Ground state of 5 logarithmic charges on the real line beside 1 fixed charge

5 classical unit charges move on the real line, with the pair energy −ln|x − x′|. Each also has the energy U(x) = x²/2 − (1/2)x − 5 ln|x|, from a displaced harmonic trap and a charge 5 fixed at 0. Find the lowest energy E₀, and how many charges lie on each side of 0.

Bounds, including the cost of any other n, are rounded outwards (lower ones down, upper ones up). Gaps come from the printed bounds.

With the order fixed, and the number n of charges left of 0, every term is convex, so the energy lies above its tangent plane and a stationary point is that sector's minimum. Following Stieltjes, let y = Π(x − x_i). The force on x_i from the other mobile charges is y″/(2y′), and must equal U′ = x − 1/2 − 5/x. So xy″ + (−2x² + x + 10)y′ vanishes at all 5 zeros of y, and is a multiple of y. The leading power fixes the factor as −10x + λ, with λ still free.

Moving −10xy to the left leaves a tridiagonal eigenvalue problem for λ:
1 ↦ 10x
x ↦ 8x² + x + 10
x² ↦ 6x³ + 2x² + 22x
x³ ↦ 4x⁴ + 3x³ + 36x²
x⁴ ↦ 2x⁵ + 4x⁴ + 52x³
x⁵ ↦ 5x⁵ + 70x⁴
The leading minors of λ minus this matrix, by the three-term recursion, are
λ
λ² − λ − 100
λ³ − 3λ² − 274λ + 200
λ⁴ − 6λ³ − 481λ² + 1238λ + 21000
λ⁵ − 10λ⁴ − 665λ³ + 3786λ² + 73040λ − 125600
λ⁶ − 15λ⁵ − 755λ⁴ + 7951λ³ + 121450λ² − 664120λ − 2312000

The last has 6 real roots. Each gives a y with a different n, as isolating its zeros in interval arithmetic shows, so every sector is covered. Σx and E use the unrounded zeros.
λ | Σx | zeros | n | E, at least
−21.978 | 13.489 | 1.292, 1.954, 2.634, 3.371, 4.237 | 0 | −11.1465
−12.226 | 8.613 | −2.393, 1.566, 2.322, 3.107, 4.011 | 1 | −15.7978
−2.541 | 3.771 | −2.828, −1.847, 1.91, 2.787, 3.749 | 2 | −16.843002
7.209 | −1.104 | −3.147, −2.259, −1.476, 2.353, 3.425 | 3 | −14.4148
17.151 | −6.075 | −3.411, −2.571, −1.86, −1.201, 2.969 | 4 | −8.4803
27.385 | −11.192 | −3.643, −2.836, −2.162, −1.558, −0.993 | 5 | 1.1531
Each sector attains its E, so −16.843002 ≤ E₀ ≤ −16.843001, with n = 2. Any other n costs at least 1.0 more. For n = 2, y ≈ x⁵ − 3.771x⁴ − 11.33x³ + 43.15x² + 26.51x − 104.3.

Cluster bounds, for comparison. Averaging over all subsets of m charges, E is 20/(m(m − 1)) times the mean energy of a subset in the weaker field tU, with t = (m − 1)/4. The same equation gives a subset's minimum. The last column is the gap per pair, relative to the unit coupling.
m | t | best positions | minimum | factor | lower bound | gap
2 | 1/4 | −2.366, 2.948 | −2.38492 | 10 | −23.850 | 70%
3 | 1/2 | −2.384, 2.056, 3.565 | −5.99139 | 10/3 | −19.972 | 31%
4 | 3/4 | −2.39, 1.735, 2.731, 3.844 | −10.49137 | 5/3 | −17.486 | 6.4%